An entropy bound for a polygonal well

(a) A particle in the plane has H = −∇² + N² (ħ²/2m = 1), where N = max[x + y, −3x, −x − y, 2x − y]. Enclose its lowest energy E₀.
(b) As in (a), with N = max[2x + y, −3x, −x − y, 2x − y].

Bounds are rounded outwards (lower ones down, upper ones up). Percentage gaps come from the rounded numbers as printed.

(a) Cut the polygon N ≤ 1 into triangles from the origin. The polygon's sides are
  x + y = 1 from (2/3, 1/3) to (−1/3, 4/3): area 1/2, |∇N|² = 2
  −3x = 1 from (−1/3, 4/3) to (−1/3, −2/3): area 1/3, |∇N|² = 9
  −x − y = 1 from (−1/3, −2/3) to (0, −1): area 1/6, |∇N|² = 2
  2x − y = 1 from (0, −1) to (2/3, 1/3): area 1/3, |∇N|² = 5
So its area is A = 1/2 + 1/3 + 1/6 + 1/3 = 4/3, and |∇N|² has the mean μ = (1 + 3 + 1/3 + 5/3)/(4/3) = 9/2.

The logarithmic Sobolev inequality and Gibbs's principle give βE₀ ≥ 2 + ln(πβ/Z) for every β > 0, where Z = ∫exp(−βN²) = A/β. The best β makes the right side 2. The logarithmic Sobolev bound is E₀ ≥ 2√(π/A) = 2√(3π/4) = √3·√π > 3.06.

The state exp(−aN²/2) has the energy μa + 1/a. The best width of the trial state gives E₀ ≤ 2√μ = 2√(9/2) = 3√2 < 4.25.

So 3.06 ≤ E₀ ≤ 4.25, a gap of 28% of the upper bound. A grid gives about 3.44 (uncertified).

(b) The polygon's sides are
  2x + y = 1 from (1/2, 0) to (−1/3, 5/3): area 5/12, |∇N|² = 5
  −3x = 1 from (−1/3, 5/3) to (−1/3, −2/3): area 7/18, |∇N|² = 9
  −x − y = 1 from (−1/3, −2/3) to (0, −1): area 1/6, |∇N|² = 2
  2x − y = 1 from (0, −1) to (1/2, 0): area 1/4, |∇N|² = 5
So its area is A = 5/12 + 7/18 + 1/6 + 1/4 = 11/9, and |∇N|² has the mean μ = (25/12 + 7/2 + 1/3 + 5/4)/(11/9) = 129/22.

The logarithmic Sobolev bound is E₀ ≥ 2√(π/A) = 2√(9π/11) = 6√11·√π/11 > 3.20.

The best width of the trial state gives E₀ ≤ 2√μ = 2√(129/22) = √2838/11 < 4.85.

So 3.20 ≤ E₀ ≤ 4.85, a gap of 34% of the upper bound. A grid gives about 3.75 (uncertified).